Weighted Anderson clusters for the spin-1 Heisenberg ladder with unequal legs, and with biquadratic exchange

Each cell n ∈ ℤ has spins aₙ and bₙ of length 1 (ħ = 1), and

H = Σₙ [aₙ·aₙ₊₁ + 1.5 bₙ·bₙ₊₁ + 0.25 aₙ·bₙ + 0.2 (aₙ·aₙ₊₁)² + 0.3 (bₙ·bₙ₊₁)² + 0.05 (aₙ·bₙ)²].

Bound the ground-state energy per cell, e, by sharing each coupling among its copies in a finite cluster, equally and then optimally.

Gaps come from the printed, rounded bounds.

If the translates of K add up to H, then e is at least K's lowest level. All bounds are verified and rounded outwards. On the consecutive sites a₁, b₁, a₂, b₂ (written a₁…b₂), equal shares give

K = a₁·a₂ + (3/2) b₁·b₂ + (1/8) (a₁·b₁ + a₂·b₂) + (1/5) (a₁·a₂)² + (3/10) (b₁·b₂)² + (1/40) [(a₁·b₁)² + (a₂·b₂)²].

For total spin 0, with a₁ + b₁ of length 0, 1 or 2, the matrix is [[11/30, −3√3/2, √5/6], [−3√3/2, −9/20, −√15/4], [√5/6, −√15/4, −127/60]]. The sectors of K begin at −3.0024 for total spin 0 (3 multiplets), −2.622 for 1 (6), −1.897 for 2 (6), 0.160 for 3 (3) and 3.3 for 4 (1). So e ≥ −3.003.

On a₁…b₃, equal shares give

K = (1/2) (a₁·a₂ + a₂·a₃) + (3/4) (b₁·b₂ + b₂·b₃) + (1/12) (a₁·b₁ + a₂·b₂ + a₃·b₃) + (1/10) [(a₁·a₂)² + (a₂·a₃)²] + (3/20) [(b₁·b₂)² + (b₂·b₃)²] + (1/60) [(a₁·b₁)² + (a₂·b₂)² + (a₃·b₃)²].

The lowest sectors of K begin at −2.6083 for total spin 0 (15 multiplets), −2.518 for 1 (36), −2.335 for 2 (40) and −1.667 for 3 (29). So e ≥ −2.609.

The lowest multiplet has ⟨a₁·b₁⟩ = −1.26, ⟨a₂·b₂⟩ = −0.60 and ⟨a₃·b₃⟩ = −1.26; ⟨(a₁·b₁)²⟩ = 2.13, ⟨(a₂·b₂)²⟩ = 1.68 and ⟨(a₃·b₃)²⟩ = 2.13. To first order, moving part of a positive coupling to a copy with a higher mean raises the level, though the joint optimum need not follow this for every copy. Optimizing and rounding gives

K = 0.5 a₁·a₂ + 0.5 a₂·a₃ + 0.75 b₁·b₂ + 0.75 b₂·b₃ − 0.05 a₁·b₁ + 0.35 a₂·b₂ − 0.05 a₃·b₃ + 0.1 (a₁·a₂)² + 0.1 (a₂·a₃)² + 0.15 (b₁·b₂)² + 0.15 (b₂·b₃)² + 0.05 (a₂·b₂)².

The lowest sectors of K begin at −2.502 for total spin 0, −2.489 for 1, −2.460 for 2 and −2.012 for 3. So e ≥ −2.502. This cluster's −2.495 in the table below uses the shares before rounding.

Matrix-product states of bond dimension χ give e ≤ −2.051 (χ = 2), −2.331 (χ = 4), −2.345 (χ = 8), −2.368 (χ = 16), −2.370 (χ = 32) and −2.371 (χ = 48). For 7 of the 12 clusters tried, picked by their results, the table has the lower bound with equal shares, that level's total spin, and the bound with optimized shares. A gap is the distance to −2.371 as a fraction of that bound's depth below the infinite-temperature energy of 11/15.

cluster | spins | states | equal shares | total spin | gap | optimized | gap | time
a₁…b₂ | 4 | 81 | −3.003 | 0 | 20% | −3.003 | 20% | 0.01 s
b₁…b₃ | 5 | 243 | −2.693 | 1 | 10% | −2.682 | 10% | 0.05 s
a₁…b₃ | 6 | 729 | −2.609 | 0 | 7.7% | −2.495 | 4.0% | 0.2 s
b₁…b₄ | 7 | 2187 | −2.530 | 1 | 5.1% | −2.482 | 3.6% | 0.2 s
a₁…b₄ | 8 | 6561 | −2.546 | 0 | 5.6% | −2.473 | 3.3% | 3 s
a₁…a₅ | 9 | 19683 | −2.494 | 1 | 4.0% | −2.449 | 2.5% | 6 s
b₁…b₅ | 9 | 19683 | −2.484 | 1 | 3.6% | −2.436 | 2.1% | 7 s

So −2.436 ≤ e ≤ −2.371. The lower bound comes from the row b₁…b₅, by a separate certificate that is not printed. Optimized, b₁…b₄ already beats the −2.484 of nine spins with equal shares.

On b₁…b₅, the rounded shares below, listed from left to right, prove e ≥ −2.437. This cluster's −2.436 in the table above uses the shares before rounding. At the optimum, some state of the lowest level gives all copies of a term one mean. The means are uncertified.

term | copies' means at equal shares | new shares | common mean at the optimum | trial state
aₙ·aₙ₊₁ | −1.50, −1.34, −1.50 | 0.31, 0.47, 0.22 | −1.439 | −1.363
bₙ·bₙ₊₁ | −1.49, −1.35, −1.36, −1.48 | 0.17, 0.46, 0.61, 0.26 | −1.395 | −1.362
aₙ·bₙ | −0.69, −0.63, −0.62, −1.16 | 0.02, 0.14, 0.11, −0.02 | −0.673 | −0.617
(aₙ·aₙ₊₁)² | 2.56, 2.22, 2.56 | 0.06, 0.09, 0.05 | 2.430 | 2.215
(bₙ·bₙ₊₁)² | 2.51, 2.21, 2.23, 2.49 | 0.03, 0.09, 0.13, 0.05 | 2.308 | 2.205
(aₙ·bₙ)² | 1.72, 1.69, 1.69, 2.04 | 0.01, 0.02, 0.02, 0 | 1.722 | 1.687

Periodic rings have the uncertified energies per cell −1.9630 for 3 cells (above [−2.436, −2.371]), −2.4709 for 4 (below) and −2.2856 for 5 (above).